A Delsarte–Yudin test of the cross-polytope in 4 dimensions as a ground state of exp(−r²) on S³

N = 8 classical particles lie on the unit sphere in ℝ⁴, and r is the chord between two. The energy E sums exp(−r²) over all 28 pairs, and E₀ is its minimum. The candidate is the vectors in ℝ⁴ with 1 entry ±1 and any others 0, normalized.

Bounds are rounded outwards (lower ones down, upper ones up).

A vector that shares j nonzero positions with a given one, i of them with the opposite sign, can be chosen in C(1, j) C(j, i) C(3, 1 − j) 2^(1 − j) ways, and the inner product is j − 2i.

With t = x·y = 1 − r²/2, a pair has f(t) = exp(2t − 2). The zonal polynomials of S³ are P₁ = t, P₂ = (4t² − 1)/3, P₃ = 2t³ − t, P₄ = (16t⁴ − 12t² + 1)/5, … Decimals are calculated from unrounded values, and then rounded.
t | partners n | f | P₂ | P₃ | P₄
−1 | 1 | 0.01831564 | 1 | −1 | 1
0 | 6 | 0.1353353 | −1/3 | 0 | 1/5
So E/N = ½ Σ n f = 0.4151637. The candidate's structure factors S_k = 1 + Σ n P_k are S₁ = 0, S₂ = 0, S₃ = 0, S₄ = 16/5, so it's a 3-design. Any configuration's S_k are sums of squares, and for h = Σ c_k P_k,
2E/N = 8c₀ − h(1) + Σ n (f − h) + Σ_(k≥1) c_k S_k.
A bound needs h ≤ f and c₁, c₂, … ≥ 0.

Equality needs h to touch f at each of the candidate's values of t, tangentially except at −1. That takes degree 2, which the design's strength covers. The divided differences of f at −1, 0, 0 are
order 0: 0.01831564, 0.1353353, 0.1353353
order 1: 0.1170196, 0.2706706
order 2: 0.1536509
Newton's products expand as
t + 1 = 1 + P₁
(t + 1)t = 1/4 + P₁ + (3/4) P₂
So h = 0.173748 + 0.2706706 P₁ + 0.1152382 P₂. The slack f − h = (t + 1)t² f⁽³⁾(ξ)/6 is nonnegative, like every derivative of f.

Hence E₀/N ≥ (8c₀ − h(1))/2 ≈ (8 × 0.173748 − 0.5596568)/2. Both slack sums vanish exactly on the candidate, so it is a ground state, and 0.415163 ≤ E₀/N ≤ 0.415164. Newton's products have no negative coefficient on P₁, P₂, …, so the proof works for every f with nonnegative derivatives: the candidate is universally optimal in Cohn and Kumar's sense.

Lower degrees give 0.355 (degree 1, contacts at −0.143).